The B–H spin correlation in BH₂⁻ from energy bounds alone

BH₂⁻ lies in the yz plane, with z pointing from B along the bisector of its two equal bonds. It has B–H = 1.28 Å and ∠HBH = 97°. Ĥ is the Coulomb Hamiltonian of 6 electrons (2 more are frozen) in 6 orbitals: 2a₁² 1b₂² 3a₁² of Hartree–Fock (RHF) in aug-cc-pVDZ, and the 3 virtual combinations closest to the STO-3G space. Its rounded integrals define a finite-basis problem, not the continuum one. Energies are in mEh, with totals counted from E(RHF) = −25.713 Eh. The Fock levels are 2a₁ −421, 1b₂ −205 (61% on H), 3a₁ −32, 1b₁ 450 (100% on B), 2b₂ 786 (61% on B) and 4a₁ 887 (58% on B). Percentages are uncertified weights of orbitals on sets of like atoms and, below, of vectors in excitations i → a of the RHF determinant (only the largest are listed).

ψ is the lowest of 56 ¹A₁ states (in C₂v), and A is the B–H spin correlation, the scalar product of the valence spins on the two atoms, averaged over the 2 such bonds. Operators are projected on these states. Atomic orbitals are the valence STO-3G functions, projected on the active orbitals and Löwdin-orthogonalized. Enclose ⟨A⟩ in ψ from the concavity of the lowest energy of Ĥ + λA, using a sharp floor under the second level and these trial states, found anew at each λ in fixed orbitals: configuration interaction truncated by excitation rank. Bounds are rounded outwards. Widths are taken from the printed bounds; other table entries, intermediate steps and diagnostics use unrounded values.

As exceptions, the worked example's bounds on ⟨A⟩, its δ, each λ* and ratios quoted in the text come from the printed numbers. The Ritz bound U is rounded up, and Temple's L down.

The RHF value is −0.361. A's spectrum lies between A₋ = −1 and A₊ = 0. With ψ as a trial state, the lowest ¹A₁ level of Ĥ + λ(A + 0.36) obeys E₀(λ) ≤ E₀(0) + λ(⟨A⟩ + 0.36). So ⟨A⟩ is enclosed by a Ritz bound U ≥ E₀(0) and Temple's L = E − σ²/(β − E) ≤ E₀(±λ), where E and σ are a trial state's mean energy and spread. β is the second level (at λ = 0, 94% 3a₁² → 1b₁²) rounded down, and is proved by an untimed Cholesky factorization after lifting the lowest state. λ is in mEh.

CISDT (36 functions) has U = −35.05. At λ = 200, L = −53.630 − 57.132²/(347 + 53.630) ≈ −61.78, so ⟨A⟩ ≥ −0.36 + (−61.78 + 35.05)/200 ≈ −0.494. At λ = −200, L = −24.497 − 26.910²/(370 + 24.497) ≈ −26.34, so ⟨A⟩ ≤ −0.36 + (−35.05 + 26.34)/200 ≈ −0.403.
λ | E | σ | β | L | ⟨A⟩
−1000 | −49.14 | 47.1 | 312 | −55.28 | ≤ −0.339
−500 | −22.38 | 22.3 | 363 | −23.67 | ≤ −0.382
−200 | −24.50 | 26.9 | 370 | −26.34 | ≤ −0.403
−100 | −28.81 | 32.0 | 368 | −31.39 | ≤ −0.396
−50 | −31.69 | 35.1 | 366 | −34.80 | ≤ −0.365
0 | −35.06 | 38.7 | 364 | −38.82 | –
50 | −38.93 | 42.7 | 360 | −43.50 | ≥ −0.529
100 | −43.32 | 47.1 | 357 | −48.86 | ≥ −0.499
200 | −53.63 | 57.1 | 347 | −61.78 | ≥ −0.494
500 | −97.15 | 97.5 | 303 | −120.91 | ≥ −0.532
1000 | −210.06 | 195 | 171 | −309.98 | ≥ −0.635

Summed over excited states, the uncertified curvature −E₀″(0) is χ = 2×0.0676²/762 (30% 1b₂ → 2b₂) + 2×0.0923²/1059 (47% 3a₁² → 2b₂²) + 2×0.216²/1194 (26% 1b₂² → 2b₂²) + 2×0.155²/1565 (41% 2a₁ 1b₂ → 2b₂ 4a₁) + … ≈ 0.000210. If the uncertainty δ = U − L(0) = 3.77 and χ stayed constant, ±λ would give a width of 2δ/λ + χλ, which is least, 0.080, at λ* = √(7.54/0.000210) ≈ 190. Of the actual 0.091, rounding aside, about 47% comes from curvature, 46% from the errors of L and the rest from the error of U. Upper bounds E cannot replace L: doing so at λ = ±10 would claim [−0.4334, −0.4314], and miss the true −0.4348.

For each trial space, trying round λ in a range set by λ*, the excitation gap and A's spread, and with the width in units of 0.0737, the distance from RHF's −0.3611 to the uncertified true −0.4348:
trial | dimension | ms each | δ | λ* | best λ tried | lower | upper | width
RHF | 1 | <0.1 | 130 | 1100 | ±500 | A₋ | −0.22 | 11
CISD | 20 | 0.2 | 4.9 | 220 | ±200 | −0.50 | −0.39 | 1.5
CISDT | 36 | 0.2 | 3.8 | 190 | ±200 | −0.494 | −0.403 | 1.2
CISDTQ | 52 | 0.2 | 0.069 | 26 | ±20 | −0.441 | −0.429 | 0.16
CISDTQ5 | 55 | 0.2 | 0.022 | 14 | ±20 | −0.4382 | −0.4317 | 0.088

From CISDT to CISDTQ5, δ shrinks 170-fold and the width 14-fold. The RHF value, −0.36109, is first excluded by CISD, and CISDTQ5 proves that correlation in this space lowers ⟨A⟩ by 0.0706 to 0.0772. ⟨A⟩ is negative, as RHF is the first to prove.

Varying B–H, with new orbitals but λ kept near its best value above, CISDTQ5 gives:
B–H | RHF value | β − U | δ | λ | lower | upper
1.10 Å | −0.369 | 404 | 0.012 | ±10 | −0.4317 | −0.4276
1.28 Å | −0.361 | 400 | 0.022 | ±20 | −0.4382 | −0.4317
1.50 Å | −0.345 | 393 | 0.038 | ±20 | −0.4379 | −0.4282
1.70 Å | −0.326 | 348 | 0.057 | ±20 | −0.430 | −0.416
2.00 Å | −0.293 | 265 | 0.069 | ±20 | −0.406 | −0.388